A particle in a heptomino

A B · · ·
C D E F G

A to G are unit squares. Bound the lowest eigenvalue λ of the continuum −∇² in the lettered region, with ψ = 0 on its walls. How much does λ rise when one square is removed?

Bounds, including those on each rise, are rounded outwards (lower ones down, upper ones up). Gaps and rises come from the printed bounds.

Enlarging the region lowers λ, so the enclosing 5×2 box gives λ ≥ π²(1/25 + 1/4) ≥ 2.862. Rounding it into a disc of the same area 7 also lowers it (Faber–Krahn), so λ ≥ 2.4048²π/7 ≥ 2.595. Along a wall-to-wall chord of length ℓ, the kinetic energy is at least π²/ℓ² per unit probability. Summed over the axis-parallel chords through a point, 1/ℓ² is 1/25 + 1/4 = 29/100 in C and D; 1/4 + 1/4 = 1/2 in A and B; 1/25 + 1 = 26/25 in E, F and G. So λ ≥ 29π²/100 ≥ 2.862.

The inscribed 2×2 rectangle ABCD gives λ ≤ π²/2 ≤ 4.935. A better trial state mixes the normalized ground states of two rectangles, each extended by zero: u₁ on ABCD (2×2, level 4.935) and u₂ on CDEFG (5×1, level 10.27). Where they overlap, (∫uᵢuⱼ, ∫∇uᵢ·∇uⱼ) is (0.273, 0.784) for u₁u₂. These are rounded to the safe side, and ψ = 10u₁ + u₂ has ∫ψ² ≥ 106.46 and ∫|∇ψ|² ≤ 519.45, so λ ≤ 4.880.

Hersch's method gives each shared edge its own number p, and adds p∫ψ² over that edge to the energy on one side and −p∫ψ² on the other, which changes nothing in total. Each square then separates into intervals with these Robin coefficients at their ends (∞ at walls), and λ is at least the lowest square's level. The table gives each interval's two coefficients and its ground state, with rounded constants and coordinates measured within the square, and adds up the exact levels, each rounded down.

square | x ends: ground state | y ends: ground state | level ≥
A | (∞, −0.19): sin(1.44x) | (0.02, ∞): sin(1.58(1−y)) | 2.07 + 2.50 = 4.57
B | (0.19, ∞): sin(1.68(1−x)) | (−0.34, ∞): sin(1.32(1−y)) | 2.83 + 1.73 = 4.56
C | (∞, −0.15): sin(1.47x) | (∞, −0.02): sin(1.56y) | 2.15 + 2.42 = 4.57
D | (0.15, 2.3): sin(1.21(1−x) + 0.48) | (∞, 0.34): sin(1.76y) | 1.46 + 3.10 = 4.56
E | (−2.3, 2.3): exp(−2.3x) | (∞, ∞): sin(πy) | −5.29 + 9.86 = 4.57
F | (−2.3, 2.34): sinh(2.30(1−x) + 2.4) | (∞, ∞): sin(πy) | −5.29 + 9.86 = 4.57
G | (−2.34, ∞): sinh(2.29(1−x)) | (∞, ∞): sin(πy) | −5.26 + 9.86 = 4.60

Hence λ ≥ 4.56, set by B and D. Subdividing tightens this. Each row below uses the optimal p on its grid for the lower bound, and Rayleigh–Ritz with piecewise biquadratic functions for the upper one. Graded parts grow as 1:3:5:… from both ends.

parts per side | numbers p | functions | lower | upper | gap/upper | time
1 | 7 | 15 | 4.57 | 4.77 | 4.2% | 8 ms
2 equal | 42 | 85 | 4.623 | 4.714 | 1.9% | 10 ms
4 equal | 196 | 393 | 4.662 | 4.705 | 0.91% | 30 ms
8 equal | 840 | 1681 | 4.682 | 4.702 | 0.43% | 90 ms
8 graded | 840 | 1681 | 4.6905 | 4.6995 | 0.19% | 80 ms
16 graded | 3472 | 6945 | 4.6965 | 4.6992 | 0.057% | 0.5 s

The certificate's 4.56 closes 92% of the gap between the chords' 2.862 and the upper bound 4.6992.

Removing a square can only raise λ. The same method encloses the new level, here for five of the squares, favouring the well-occupied ones, beside the (uncertified) probability that each held before. Rises are measured from [4.6965, 4.6992].

removed | probability | lower | upper | rise
A | 22% | 8.064 | 8.097 | 71% to 73%
B | 24% | 9.334 | 9.359 | 98% to 100%
C | 23% | 8.545 | 8.587 | 81% to 83%
D, which cuts off ABC | 30% | 9.611 | 9.641 | 104% to 106%
F, which cuts off G | <0.1% | 4.697 | 4.702 | at most 0.12%